Handy–Bessis bounds for the well x⁶ + 6x⁴ + 10x²

A particle on the whole line has H = p² + V, with V = x⁶ + 6x⁴ + 10x² and ħ = 2m = 1. Bound the lowest level, E₀.

Bounds, including derived ones, are rounded outwards (lower ones down, upper ones up). Widths come from the printed numbers.

The lowest state has no node, so μₜ = ∫xᵗψ dx are the moments of a positive measure. For a test function h, (H − E)h = R with
  R = −h″ + (x⁶ + 6x⁴ + 10x² − E)h.
At E = E₀, ∫Rψ dx = 0. Taking h = xᵗ for even t gives
  μₜ₊₆ + 6μₜ₊₄ + 10μₜ₊₂ − Eμₜ − t(t − 1)μₜ₋₂ = 0
With μ₀ = 1, in terms of E, μ₂ and μ₄,
  μ₆ = E − 10μ₂ − 6μ₄
  μ₈ = 2 − 6E + 60μ₂ + Eμ₂ + 26μ₄
  μ₁₀ = −12 + 26E − 248μ₂ − 6Eμ₂ − 96μ₄ + Eμ₄
  μ₁₂ = 52 − 96E + E² + 888μ₂ + 16Eμ₂ + 346μ₄ − 12Eμ₄
  μ₁₄ = −192 + 374E − 12E² − 3408μ₂ + 24Eμ₂ + E²μ₂ − 1452μ₄ + 88Eμ₄

Their Hankel matrix must be positive. For instance,
  μ₂μ₆ − μ₄² = Eμ₂ − 10μ₂² − 6μ₂μ₄ − μ₄² ≥ 0
  μ₄μ₈ − μ₆² = −E² + 20Eμ₂ + 2μ₄ + 6Eμ₄ − 100μ₂² − 60μ₂μ₄ + Eμ₂μ₄ − 10μ₄² ≥ 0
Where that fails, some h has R > 0, which the integral above forbids at E₀. At E = 2,
  h = x⁴ − 2x² + 1.8
  h″ = 12x² − 4
  R = x¹⁰ + 4x⁸ − 0.2x⁶ − 11.2x⁴ + 10x² + 0.4
R is positive, with minimum 0.40 at x = 0. As h > 0 too, the local energy E + R/h exceeds E, and E₀ > 2 (Barta).
At E = 4.2,
  h = x⁶ − 4x⁴ + 6x² − 3
  h″ = 30x⁴ − 48x² + 12
  R = x¹² + 2x¹⁰ − 8x⁸ − 11.2x⁶ + 28.8x⁴ − 7.2x² + 0.6
R is positive, with minimum 0.12 at x ≈ ±0.371. Here h changes sign at x ≈ ±1.00. Kept only where h < 0, so that hR < 0, the test function is a trial state of energy below E, so E₀ < 4.2.
The table has the best bounds found as more moments are used, each with an exactly checked h. Diagonalization guides the search for E. The interval's width is relative to the first excitation energy, E₁ − E₀ ≈ 7.73.

moments up to | largest parity block | E₀ | width | seconds
x⁶ | 2 | ≥ −0.1 | — | 0.03
x⁸ | 3 | ≥ −0.1 | — | 0.03
x¹⁰ | 3 | ≥ 2.5 | — | 0.04
x¹² | 4 | [2.5, 3.99] | 0.19 | 0.03
x¹⁴ | 4 | [3.48, 3.99] | 0.066 | 0.04
x¹⁶ | 5 | [3.48, 3.5533] | 0.0095 | 0.05
x²⁰ | 6 | [3.5480, 3.5531] | 6.6×10⁻⁴ | 0.06
x²⁴ | 7 | [3.549322, 3.54956] | 3.1×10⁻⁵ | 0.07
x²⁸ | 8 | [3.549327, 3.549362] | 4.5×10⁻⁶ | 0.09
x³² | 9 | [3.5493534, 3.54935447] | 1.4×10⁻⁷ | 0.1

Any positive factor may multiply both the measure and the test function, which changes the recursion. With moments up to x¹⁴, and factors scaled to the diagonalized state's size:

factor | E₀ | width
exp(−0.8x²) | [3.515, 3.559] | 0.0057
exp(−2x²) | [3.54885, 3.560] | 0.0014
exp(−5x²) | [−24.0, 3.78] | 3.6
exp(−x⁴) | ≤ 3.86 | —
exp(−3x⁴) | ≤ 3.69 | —
exp(−7x⁴) | ≤ 4.2 | —

With the factor exp(−2x²),
  R = −h″ + 8xh′ + (x⁶ + 6x⁴ − 6x² + 4 − E)h
  μₜ₊₆ + 6μₜ₊₄ − 6μₜ₊₂ + [4(2t + 1) − E]μₜ − t(t − 1)μₜ₋₂ = 0
At E = 3.5,
  h = x⁶ − 7x⁴ + 9x² + 37
  h′ = 6x⁵ − 28x³ + 18x
  h″ = 30x⁴ − 84x² + 18
  R = x¹² − x¹⁰ − 39x⁸ + 181.5x⁶ − 89.5x⁴ + 10.5x² + 0.5
R is positive, with minimum 0.17 at x ≈ ±0.533. Also h > 0, so E₀ > 3.5.
At E = 3.58,
  h = x⁴ − 0.96x² − 4.3
  h′ = 4x³ − 1.92x
  h″ = 12x² − 1.92
  R = x¹⁰ + 5.04x⁸ − 16.06x⁶ + 12.38x⁴ − 1.9632x² + 0.114
R is positive, with minimum 0.026 at x ≈ ±0.311. Here h changes sign at x ≈ ±1.62, so E₀ < 3.58.

moments up to | E₀ with this factor | width | seconds
x⁶ | ≥ 2.6 | — | 0.02
x⁸ | [3.34, 4.6] | 0.16 | 0.03
x¹⁰ | [3.34, 3.571] | 0.030 | 0.03
x¹² | [3.516, 3.560] | 0.0057 | 0.03
x¹⁴ | [3.54885, 3.560] | 0.0014 | 0.05
x¹⁶ | [3.54891, 3.5505] | 2.1×10⁻⁴ | 0.06
x²⁰ | [3.549319, 3.549379] | 7.8×10⁻⁶ | 0.07
x²⁴ | [3.5493514, 3.5493550] | 4.7×10⁻⁷ | 0.08
x²⁸ | [3.54935401, 3.54935426] | 3.2×10⁻⁸ | 0.1

Perturbation theory about the oscillator 16x², whose lowest state is exp(−2x²), multiplies that state by 1 + h₁ + h₂ + …, with
  h₁ = (675x² − 636x⁴ − 64x⁶)/3072
  h₂ = (1194075x² + 3110850x⁴ − 5548560x⁶ + 3843360x⁸ + 850944x¹⁰ + 40960x¹²)/188743680
Its partial sums, of the terms as rounded, compare with the best bounds on E₀ as follows.

order | energy term | sum | (sum − nearer bound)/(E₁ − E₀)
0 and 1 | 1823/512 ≈ 3.56055 | 3.56055 | 0.0014
2 | ≈ −0.01265 | 3.54790 | −1.9×10⁻⁴
3 | ≈ 0.00267 | 3.55057 | 1.6×10⁻⁴
4 | ≈ −0.00246 | 3.54811 | −1.6×10⁻⁴
5 | ≈ 0.00292 | 3.55103 | 2.2×10⁻⁴
6 | ≈ −0.00450 | 3.54653 | −3.7×10⁻⁴

Let E* be the lowest level for odd states. With test functions x exp(−2x²) h,
  R = −h″ + (8x − 2x⁻¹)h′ + (x⁶ + 6x⁴ − 6x² + 12 − E)h
  μₜ₊₆ + 6μₜ₊₄ − 6μₜ₊₂ + [4(2t + 3) − E]μₜ − t(t + 1)μₜ₋₂ = 0
  μ₆ = −12 + E + 6μ₂ − 6μ₄
  μ₈ = 78 − 6E − 64μ₂ + Eμ₂ + 42μ₄
  μ₁₀ = −540 + 42E + 440μ₂ − 6Eμ₂ − 332μ₄ + Eμ₄
At E = 11.16,
  h = x⁶ − 6x⁴ + 3.5x² + 26
  h′ = 6x⁵ − 24x³ + 7x
  h″ = 30x⁴ − 72x² + 7
  R = x¹² − 38.5x⁸ + 131.84x⁶ − 104.04x⁴ + 22.94x² + 0.84
R is positive, with minimum 0.38 at x ≈ ±0.719. Also h > 0, so E* > 11.16.
At E = 11.35,
  h = x⁴ − 0.52x² − 4.4
  h′ = 4x³ − 1.04x
  h″ = 12x² − 1.04
  R = x¹⁰ + 5.48x⁸ − 13.52x⁶ + 9.37x⁴ − 2.258x² + 0.26
R is positive, with minimum 0.084 at x ≈ ±0.437. Here h changes sign at x ≈ ±1.54, so E* < 11.35.
Moments up to x²⁸ put E* in [11.28375185, 11.2837537], and E* − E₀ in [7.73439759, 7.73439969].